Critical couplings of the well r/(1 + r)⁶, from Birman–Schwinger traces

In the continuum in three dimensions, H = −∇² − g v(r) (ħ = 1, mass ½), with v(r) = r/(1 + r)⁶. Bound states with ℓ = 0 appear at couplings g₁ < g₂ < …. Bound the first two from the sums Tₙ = Σⱼ gⱼ⁻ⁿ, then repeat for v multiplied by 1/(1 + r)² and for v multiplied by r/(1 + r).

Bounds are rounded outwards (lower ones down, upper ones up). Percentages come from the printed numbers.

At zero energy the reduced radial function obeys f″ = −g v f. Starting from f(∞) = 1, it is regular when the Jost function D(g), its value at r = 0, vanishes. With y = 1 + r and f = Σ(−g)ⁿfₙ, f₀ = 1, the step from v fₙ to fₙ₊₁ turns y^(−p) into y^(2−p)/((p − 1)(p − 2)). With D = Σ(−g)ⁿdₙ:

v f₀ = 1/y⁵ − 1/y⁶
f₁ = 1/(12y³) − 1/(20y⁴)
d₁ = 1/12 − 1/20 = 1/30 ≈ 0.03333333
v f₁ = 1/(12y⁸) − 2/(15y⁹) + 1/(20y¹⁰)
f₂ = 1/(504y⁶) − 1/(420y⁷) + 1/(1440y⁸)
d₂ = 1/504 − 1/420 + 1/1440 = 1/3360 ≈ 0.0002976190
v f₂ = 1/(504y¹¹) − 11/(2520y¹²) + 31/(10080y¹³) − 1/(1440y¹⁴)
f₃ = 1/(45360y⁹) − 1/(25200y¹⁰) + 31/(1330560y¹¹) − 1/(224640y¹²)
d₃ = 1/45360 − 1/25200 + 31/1330560 − 1/224640 = 157/129729600 ≈ 1.210210×10⁻⁶
d₄ ≈ 2.803045×10⁻⁹, d₅ ≈ 4.187000×10⁻¹², d₆ ≈ 4.365705×10⁻¹⁵

Decimals are shown rounded, and later steps use unrounded values. D is the determinant Π(1 − g/gⱼ) of a positive kernel, so T₁ = d₁, T₂ = d₁T₁ − 2d₂, and so on by Newton's identities:

T₂ = 1/900 − 1/1680 = 13/25200 ≈ 0.00051587302
T₃ = 13/756000 − 1/100800 + 157/43243200 = 131/12012000 ≈ 0.000010905761
T₄ = 131/360360000 − 13/84672000 + 157/3891888000 − 20771/1852538688000 ≈ 2.3911986×10⁻⁷
T₅ ≈ 5.2767146×10⁻⁹, T₆ ≈ 1.1658947×10⁻¹⁰

Positivity means Tₙ^(−1/n) < g₁ < Tₙ₋₁/Tₙ. By Bonferroni's inequalities, the first zero of D cut off at order n is a lower bound for odd n and an upper one for even n. A validated node count gives 45.2442052 < g₁ < 45.2442053, and brackets give each printed bound's relative error, from the middle of that interval.

n | Tₙ^(−1/n) | Tₙ₋₁/Tₙ | zero at order n
1 | 30.0 (34%) | none | 30.0 (34%)
2 | 44.0 (2.7%) | 64.7 (43%) | none
3 | 45.09 (0.34%) | 47.4 (4.8%) | 44.45 (1.8%)
4 | 45.221 (0.051%) | 45.61 (0.81%) | 45.304 (0.13%)
5 | 45.2404 (0.0084%) | 45.317 (0.16%) | 45.2413 (0.0064%)
6 | 45.24356 (0.0014%) | 45.259 (0.033%) | 45.244304 (0.00022%)

Four traces also define a 2×2 Ritz problem, (T₁ − gT₂)(T₃ − gT₄) = (T₂ − gT₃)², or g² − 530.4856g + 22036.96 = 0. Its roots G₁ ≈ 45.432 and G₂ ≈ 485.05 give g₁ ≤ 45.44, 1.9 times closer than T₃/T₄, and g₂ ≤ 486. Taking G₂⁻⁴ ≈ 1.81×10⁻¹¹ out of T₄ raises that trace's bound from 45.22161 to g₁ ≥ 45.22247, which removes 3.8% of its error. Taking G₁⁻² ≈ 0.00048448 out of T₂ gives g₂ ≥ 178, which is 18% below the node count's g₂ ≈ 215.77.

For v multiplied by 1/(1 + r)²:
v f₀ = 1/y⁷ − 1/y⁸
f₁ = 1/(30y⁵) − 1/(42y⁶)
d₁ = 1/30 − 1/42 = 1/105 ≈ 0.009523810
v f₁ = 1/(30y¹²) − 2/(35y¹³) + 1/(42y¹⁴)
f₂ = 1/(3300y¹⁰) − 1/(2310y¹¹) + 1/(6552y¹²)
d₂ = 1/3300 − 1/2310 + 1/6552 = 41/1801800 ≈ 0.00002275502
d₃ = 317/13094581500, d₄ ≈ 1.450401×10⁻¹¹
T₂ = 1/11025 − 41/900900 = 19/420420 ≈ 0.00004519290
T₃ = 19/44144100 − 41/189189000 + 317/4364860500 = 1633/5703417720 ≈ 2.863196×10⁻⁷
T₄ ≈ 2.726853×10⁻⁹ − 1.028366×10⁻⁹ + 2.305570×10⁻¹⁰ − 5.801602×10⁻¹¹ ≈ 1.871028×10⁻⁹
Then g² − 1892.595g + 265465.7 = 0, so 152.049 ≤ g₁ ≤ 152.57 and, from T₂, 669 ≤ g₂ ≤ 1741.

For v multiplied by r/(1 + r):
v f₀ = 1/y⁵ − 2/y⁶ + 1/y⁷
f₁ = 1/(12y³) − 1/(10y⁴) + 1/(30y⁵)
d₁ = 1/12 − 1/10 + 1/30 = 1/60 ≈ 0.01666667
v f₁ = 1/(12y⁸) − 4/(15y⁹) + 19/(60y¹⁰) − 1/(6y¹¹) + 1/(30y¹²)
f₂ = 1/(504y⁶) − 1/(210y⁷) + 19/(4320y⁸) − 1/(540y⁹) + 1/(3300y¹⁰)
d₂ = 1/504 − 1/210 + 19/4320 − 1/540 + 1/3300 = 17/237600 ≈ 0.00007154882
v f₂ = 1/(504y¹¹) − 11/(1260y¹²) + 481/(30240y¹³) − 233/(15120y¹⁴) + 1997/(237600y¹⁵) − 73/(29700y¹⁶) + 1/(3300y¹⁷)
f₃ = 1/(45360y⁹) − 1/(12600y¹⁰) + 481/(3991680y¹¹) − 233/(2358720y¹²) + 1997/(43243200y¹³) − 73/(6237000y¹⁴) + 1/(792000y¹⁵)
d₃ = 179/1297296000 ≈ 1.379793×10⁻⁷
d₄ = 499/3315375360000
T₂ = 1/3600 − 17/118800 = 1/7425 ≈ 0.0001346801
T₃ = 1/445500 − 17/14256000 + 179/432432000 = 317/216216000 ≈ 1.466126×10⁻⁶
T₄ = 317/12972960000 − 17/1764180000 + 179/77837760000 − 499/828843840000 ≈ 1.649685×10⁻⁸
Then g² − 1072.207g + 87126.42 = 0, so 88.238 ≤ g₁ ≤ 88.58 and, from T₂, 372 ≤ g₂ ≤ 984.

In these two cases node counts give g₁ ≈ 152.099 and 88.272, and g₂ ≈ 799.00 and 446.19, so g₂/g₁ goes from 4.77 to 5.25 and 5.05. Bargmann's 1/T₁ now falls short of g₁ by 31% and 32%, and T₂^(−1/2) by 2.2% and 2.4%.